Weighted cluster bounds for the two-orbital Kanamori model on the square lattice with flux π at n = 2

Spin-½ electrons move on an infinite two-dimensional lattice with sites A and B in each cell. Each site i also has a second orbital, labelled i′. Each cell's bonds, with the far end's cell offset in brackets, are of two types:
  α: A–B, B–A(1,0), with t = 1, t′ = 0.5
  β: A–A(0,1), with t = 1, t′ = 0.5; B–B(0,1), with t = −1, t′ = −0.5
Each site has four bonds.

  H = Σ_bonds [−t T_ij − t′ T_i′j′] + Σ_sites [(U/2) q_i² + (U₂/2) q_i′² + U′ q_i q_i′ − J_H(2 S_i·S_i′ + (1/2) q_i q_i′ − P_ii′)],

with T_ij = Σ_σ (c†_iσ c_jσ + h.c.), q_i = n_i − 1, S_i the spin at i and P_ij = c†_i↑ c†_i↓ c_j↓ c_j↑ + h.c. Here U = 6, U₂ = 6, U′ = 3 and J_H = 1.5. There are n = 2 electrons per site, or 4 per cell, and e is the ground-state energy per site. How well do clusters of 2 to 4 sites bound e from below?

Bounds are rounded outwards (lower ones down, upper ones up), and levels are rounded down unless marked “about”. Unless stated otherwise, gaps and percentages come from the printed numbers.

Single bonds. Sharing each site's terms equally among its bonds writes H as a sum of two-site operators h.
  α, 2 per cell: h = −T_12 − 0.5 T_1′2′ + 0.75(q_1² + q_1′² + q_2² + q_2′²) + 0.5625(q_1 q_1′ + q_2 q_2′) − 0.75(S_1·S_1′ + S_2·S_2′) + 0.375(P_11′ + P_22′). With N = 0 to 8 electrons the lowest levels are 4.125, 1.8125, 0.0930, −1.1964, −1.9943, −1.1964, 0.0930, 1.8125 and 4.125.
  β, 2 per cell: the same h as α.
The minima add, so e ≥ [2 × (−1.9943) + 2 × (−1.9943)]/2 = −3.9886.

Upper bounds come from trial states. Uncorrelated sites, filled at random so as to minimize just the on-site terms, have energy −0.75. A Hartree–Fock state in a doubled cell (local spins up to 0.48 per orbital, hardly any net spin) gives e ≤ −1.4022. Separate strips holding 3/4 of the bonds, in matrix-product states of bond dimension 50, give e ≤ −1.2940. A gap is the distance from a lower bound to −1.4022, relative to the energy −0.75 + 1.4022 = 0.6522 gained over the uncorrelated sites.

Anderson's clusters. Averaging a ground state over the lattice's symmetries keeps its energy and gives equivalent terms equal means. All sites are equivalent. Symmetries may change signs of c, so within a type a hopping on a bond of opposite t counts with a minus sign. So if a cluster operator h has the same total coefficient, for each type of term, as one cell of H, then 2e = ⟨h⟩, which is at least the lowest level λ of h over all sectors of particle number and Sᶻ. Particle–hole symmetry makes a chemical potential unnecessary. A cluster's means refer to the lowest state of h, or to a mixture if there are several. The table gives the lower bound on e when each total is shared equally, and when the shares are optimized. Sites are named by position, so B10 is site B of cell (1,0).
row | sites | shape | bonds | largest sector | equal weights | optimized | gap | seconds
(a) | A00 B00 A01 | path | 1α 1β | 400 | −2.8106 | −2.5230 | 172% | 0.3
(b) | A00 B00 A01 B01 | 4-ring | 2α 2β | 4900 | −2.4032 | −2.4032 | 153% | 7
(c) | A00 B00 B01 A10 | star | 2α 1β | 4900 | −2.7188 | −2.1004 | 107% | 31
At equal size, optimized (c) beats (b) despite having fewer bonds.

Number the sites as listed, from 1. Row (a) has bonds α 12, β 13. In its certificate, h is the sum over rows of the coefficient times the average of the operators.
operators | equal share | mean at equal shares (uncertified) | optimized coefficient, rounded
q_i², total 6:
  q_1² | 1/3 | 0.32 | 5.32
  q_2² | 1/3 | 0.19 | 0.34
  q_3² | 1/3 | 0.19 | 0.34
q_i′², total 6:
  q_1′² | 1/3 | 0.18 | 4.97
  q_2′² | 1/3 | 0.10 | 0.51
  q_3′² | 1/3 | 0.10 | 0.52
q_i q_i′, total 4.5:
  q_1 q_1′ | 1/3 | −0.02 | 3.37
  q_2 q_2′ | 1/3 | −0.01 | 0.56
  q_3 q_3′ | 1/3 | −0.01 | 0.57
S_i·S_i′, total −6:
  S_1·S_1′ | 1/3 | 0.10 | −6.07
  S_2·S_2′ | 1/3 | 0.17 | 0.02
  S_3·S_3′ | 1/3 | 0.17 | 0.05
P_ii′, total 3:
  P_11′ | 1/3 | −0.01 | 2.34
  P_22′ | 1/3 | −0.01 | 0.33
  P_33′ | 1/3 | −0.01 | 0.33
The terms that leave no choice add −2 T_12 − T_1′2′ − 2 T_13 − T_1′3′.
With 0, 1, 2, … electrons the lowest levels are about 16.50, 6.89, −0.14, −2.70, −4.25, −4.86, −5.046, −4.86, −4.25, −2.70, −0.14, 6.89, 16.50. The proved minimum gives e ≥ −5.0460/2 = −2.5230. Equal weights let ⟨q_1²⟩ exceed ⟨q_3²⟩ by 0.13, and the optimum brings both to about 0.25.

Reweighting (a) gains 0.2876, or 20% of its gap at equal weights. By the unrounded bounds of separate runs, reweighting only q_i² with q_i′² gives 65% of that gain, only S_i·S_i′ gives 39%, only q_i q_i′ gives 2% and only P_ii′ gives 1%. Reweighting all but q_i² with q_i′² gives 41%, all but S_i·S_i′ gives 83%, all but q_i q_i′ gives 96% and all but P_ii′ gives 98%.

The gap 1.1208 of (a) splits among the terms of H by the difference of their uncertified means (each T as on the first bond of its type):
term | coefficient per site | mean in the bound | in the best trial state | part of the gap
T_ij on α bonds | −1 | 1.1567 | 0.5032 | 0.6535
T_i′j′ on α bonds | −0.5 | 0.8902 | 0.2698 | 0.3102
T_ij on β bonds | −1 | 1.1567 | 0.5032 | 0.6535
T_i′j′ on β bonds | −0.5 | 0.8902 | 0.2698 | 0.3102
q_i² | 3 | 0.2488 | 0.1288 | −0.3600
q_i′² | 3 | 0.1351 | 0.0366 | −0.2955
q_i q_i′ | 2.25 | −0.0205 | 0.0000 | 0.0461
S_i·S_i′ | −3 | 0.1355 | 0.2074 | −0.2157
P_ii′ | 1.5 | −0.0123 | 0.0000 | 0.0185

Result: −2.1004 ≤ e ≤ −1.4022, a gap of 107%. The lower bound comes from row (c), by a separate certificate that is not shown.